Quantum bond vibrations in a C₁₂H₁₀⁻ skeleton with one five-membered ring and one six-membered ring

In a Su–Schrieffer–Heeger model without Coulomb terms, 13 π electrons in all, each of spin ½, move on 12 carbon atoms, bonded along 1–2–3–4–5–6–7–8–9–10–11–6, 3–7, 8–12. The one-electron matrix h has −t on each of the 13 bonds, and each t is the coordinate of its own untruncated oscillator, with the potential (t − 1)²/κ and the quantum ω. In units of an unstrained bond's hopping, κ = 0.8 and ω = 0.05. Enclose the ground energy E, counted from the free oscillators' zero-point energy.

Bounds are rounded outwards (lower ones down, upper ones up), and both terms of a bond's energy are rounded so as to lower it. The tables' gaps come from the printed numbers.

At t = 1, det(x + h) = x¹² − 13x¹⁰ + 60x⁸ − 2x⁷ − 123x⁶ + 10x⁵ + 112x⁴ − 16x³ − 37x² + 8x + 1. The occupied Hückel levels are −2.429, −1.733, −1.456, −1.104, −0.697, −0.364, 0.090, the last singly, which before rounding give −15.475. A Lewis structure that doubles 1–2, 3–7, 4–5, 6–11, 8–12, at t = 1.8, gives E ≤ −5·2.8 = −14.

At any geometry the electrons' energy is at least −tr|X| + μ, with X = h − μ, and tr|X| ≤ tr(A + XA⁻¹X)/2 for every matrix A > 0. That is quadratic in the t's, so H lies above a set of softened harmonic oscillators. For μ = 0 and a diagonal A, each atom adds −A/2. A bond gains −ct², with c the mean of 1/A on its two atoms, and its ground energy is −c/(1 − κc) + (ω/2)(√(1 − κc) − 1).
A = 2.3, as in McClelland's bound, gives E ≥ −12·1.15 − 13(0.6667 + 0.0049) = −22.5308. Better, take A = 1.7 on the two atoms with one bond, 2.2 on the six atoms with two bonds and 2.6 on the four atoms with three bonds:
one bond of type 1–2: c = 195/374, 1 − κc = 109/187, energy −0.8945 − 0.006
one bond of type 1–3: c = 215/442, 1 − κc = 135/221, energy −0.7963 − 0.0055
three bonds of type 2–2: c = 5/11, 1 − κc = 7/11, energy −0.7143 − 0.0051
five bonds of type 2–3: c = 60/143, 1 − κc = 95/143, energy −0.6316 − 0.0047
three bonds of type 3–3: c = 5/13, 1 − κc = 9/13, energy −0.5556 − 0.0042
So E ≥ −(2·1.7 + 6·2.2 + 4·2.6)/2 − 1·0.9005 − 1·0.8018 − 3·0.7194 − 5·0.6363 − 3·0.5598 = −22.2214.

From above, relaxing the bonds to t = 1 + κp, with p the bond order, moves the levels to −3.50, −2.58, −2.15, −1.75, −1.08, −0.63, 0.17, at an elastic cost of 3.886. From the unrounded levels, that determinant gives E ≤ −19.332, and mixing in states with one phonon and one electron–hole pair gives E ≤ −19.357 (30 ms). The tables give upper minus lower bound relative to the upper bound's gain over Hückel, here 3.882. The choice A = |X|, with μ at the Fermi level, makes the inequality exact at one geometry, but here μ lies on the half-filled level, so |X| is singular. The first two rows are worked above, and the last bound is a separate certificate with a full matrix A.
A | E ≥ | gap
a number | −22.5308 | 82%
by number of bonds | −22.2214 | 74%
optimized (0.4 s) | −19.627 | 7.0%

The optimized A leaves frequencies of 0.07, 0.37, 0.48, 0.55, 0.58, 0.62, 0.72, 0.74, 0.75, 0.78, 0.80, 0.81, 0.83 times ω. Against the determinant it loses 0.295, 58% of that in the potential's minimum and 42% in zero-point energy, while the phonon admixture gains 0.025. Uncertified:
bonds | relaxed t | mean t in the lower bound
1–2 | 1.73 | 1.73
2–3 | 1.30 | 1.30
3–4 | 1.44 | 1.45
3–7 | 1.47 | 1.46
4–5 | 1.58 | 1.57
5–6, 6–7 | 1.41 | 1.41
6–11 | 1.45 | 1.44
7–8 | 1.32 | 1.32
8–9 | 1.39 | 1.40
8–12 | 1.59 | 1.57
9–10 | 1.56 | 1.54
10–11 | 1.51 | 1.53

one change | range of relaxed t | E ≥, optimized A | E ≤ | gap
ω = 0.03 | as above | −19.578 | −19.347 | 6.0%
ω = 0.3 | as above | −20.180 | −19.463 | 18%
ω = 0.5 | as above | −20.566 | −19.533 | 25%
ω = 1 | as above | −21.434 | −19.674 | 42%
κ = 0.1 | 1.04 to 1.09 | −16.017 | −15.958 | 12%
κ = 0.2 | 1.09 to 1.18 | −16.533 | −16.442 | 9.4%
κ = 0.3 | 1.13 to 1.27 | −17.047 | −16.926 | 8.3%
κ = 1.2 | 1.42 to 2.12 | −21.715 | −21.313 | 6.9%
κ = 1.5 | 1.49 to 2.41 | −23.300 | −22.788 | 7.0%